¹³⁹Sn in the f7/2–p3/2–p1/2–h9/2–f5/2 shell model with a surface delta force, spin 5/2

¹³⁹Sn is modelled as seven neutrons outside an inert ¹³²Sn core, in the finite basis of the orbits 1f7/2, 2p3/2, 2p1/2, 0h9/2 and 1f5/2 at ε = 0, 0.9, 1.4, 1.6 and 2 MeV. They interact only through the surface delta force −4πA δ(Ω₁₂), with all radial integrals set to 1 and A = 0.2 MeV. Bound E, the lowest of the 13,087 levels with spin I = 5/2.

Bounds are rounded outwards (lower ones down, upper ones up). Gaps come from the printed numbers, and each set of other percentages is rounded to sum to 100%, counting any unlisted rest.

Some diagonal elements of the interaction V, in MeV:
f7/2–f7/2, J = 0, 2, 4, 6: −0.80, −0.19, −0.09, −0.05
f7/2–p3/2, J = 2…5: −0.41, 0, −0.13, 0
f7/2–p1/2, J = 3, 4: 0, −0.18
p3/2–p3/2, J = 0, 2: −0.40, −0.08
p3/2–p1/2, J = 1, 2: 0, −0.16
p1/2–p1/2, J = 0: −0.20
Between J = 0 pairs in f7/2, p3/2, p1/2, h9/2, f5/2, V ≈ [−0.80, −0.57, −0.40, −0.89, −0.69; −0.57, −0.40, −0.28, −0.63, −0.49; −0.40, −0.28, −0.20, −0.45, −0.35; −0.89, −0.63, −0.45, −1.00, −0.77; −0.69, −0.49, −0.35, −0.77, −0.60].

Average over all determinants of (f7/2)⁷. Pair counts times means of the unrounded V are 21·(−0.1143) for f7/2–f7/2. With Σε = 0, this centroid, taken without regard to spin, is −2.40.

H is the sum over 21 pairs of V + (ε₁ + ε₂)/6, whose lowest eigenvalues are at least −2.641 (J = 0), −1.791 (J = 2), −1.120 (J = 4) and −0.529 (J = 6). So E ≥ 21·(−2.641) ≥ −55.47. By Sasaki's bound one pair state holds at most (7 − 1)/2 = 3 pairs, so filling the multiplets gives E ≥ 3·(−2.641) + 15·(−1.791) + 3·(−1.120) ≥ −38.15.

Minimizing ⟨H⟩ over two-body density matrices that obey necessary conditions gives a lower bound. Coupled to good angular momentum, the matrix has 241 entries, with ⟨I²⟩ = 35/4 (which fixes the spin only on average). D, Q and G require ⟨O†O⟩ ≥ 0 for O = aa, a†a† and a†a, and T1 and T2 require ⟨O†O + OO†⟩ ≥ 0 for a†a†a† and a†a†a, in blocks labelled by the rank of O. Where a row's optimum clearly violates a block not yet imposed, one is named.
conditions | blocks, largest size | E ≥ | gap | violated eigenvalue | time
D | 9, 11 | −35.41 | 1070% | G(1): −1.3 | 70 ms
DQ | 18, 11 | −35.41 | 1070% | G(1): −1.3 | 0.1 s
DG | 19, 20 | −5.19 | 62% | T2(3/2): −0.047 | 0.2 s
DQG | 28, 20 | −5.19 | 62% | T2(3/2): −0.047 | 0.3 s
+T1 | 40, 65 | −5.19 | 62% | T2(3/2): −0.047 | 3 s
+T2 | 53, 204 | −4.97 | 55% | – | 54 s
From above, diagonalization (136,685 states, 69 s) gives −3.32. So −4.97 ≤ E ≤ −3.32 MeV, with the lower bound from the +T2 row, whose own certificate isn't printed. Gaps to that upper bound are shares of 3.00 MeV, the depth of V's lowest eigenvalue.

In the trial state, the DQG certificate's squares make up its gap of 1.87 MeV (G 85%, D 15%). Of its 10 G blocks, these matter most. Listed, from unrounded values, are the lowest eigenvalue at the DQ optimum, the MeV lost if the block is dropped, its squares' value in the trial state, and the main transitions in its leading square.
block | eigenvalue | loss | value | transitions
(1) | −1.34 | 2.5 | 0.15 | 33% h9/2→f7/2, 14% f7/2→f7/2, 13% h9/2→h9/2
(3) | −1.28 | 1.8 | 0.54 | 16% h9/2→p3/2, 16% h9/2→h9/2, 11% f5/2→h9/2
(5) | −0.95 | 0.75 | 0.35 | 18% f5/2→f5/2, 17% h9/2→h9/2, 17% f5/2→h9/2
(2) | −1.31 | 0.14 | 0.26 | 22% h9/2→f7/2, 14% f5/2→f7/2, 13% f5/2→h9/2
(4) | −0.97 | 0.13 | 0.16 | 20% h9/2→f7/2, 17% f5/2→f7/2, 12% f5/2→p3/2
(6) | −0.71 | 0.052 | 0.08 | 39% h9/2→f7/2, 34% f5/2→f7/2, 13% h9/2→p3/2
(7) | −0.68 | 0.0093 | 0.04 | 39% f5/2→h9/2, 33% h9/2→h9/2, 27% h9/2→f5/2

The orbits' occupations (uncertified), and the number of pairs in the fullest J = 0 state:
optimum | f7/2 | p3/2 | p1/2 | h9/2 | f5/2 | pairs
DQ | 2.51 | 1.02 | 0.53 | 2.05 | 0.88 | 13.78
DQG | 5.06 | 0.65 | 0.19 | 0.77 | 0.34 | 2.14
+T1 | 5.06 | 0.65 | 0.19 | 0.77 | 0.34 | 2.14
+T2 | 5.01 | 0.70 | 0.19 | 0.78 | 0.33 | 2.14
diagonalization | 4.64 | 1.18 | 0.20 | 0.59 | 0.39 | 0.92

With ⟨H⟩ ≤ −3.32 added, the last rung proves that the lowest state has, on average, 2.24 to 6.90 nucleons in f7/2, 0.00 to 2.86 in p3/2, 0.00 to 1.59 in p1/2, 0.00 to 2.90 in h9/2 and 0.00 to 1.83 in f5/2. So f7/2 holds at least 0.10 fewer than the 7 of simple filling.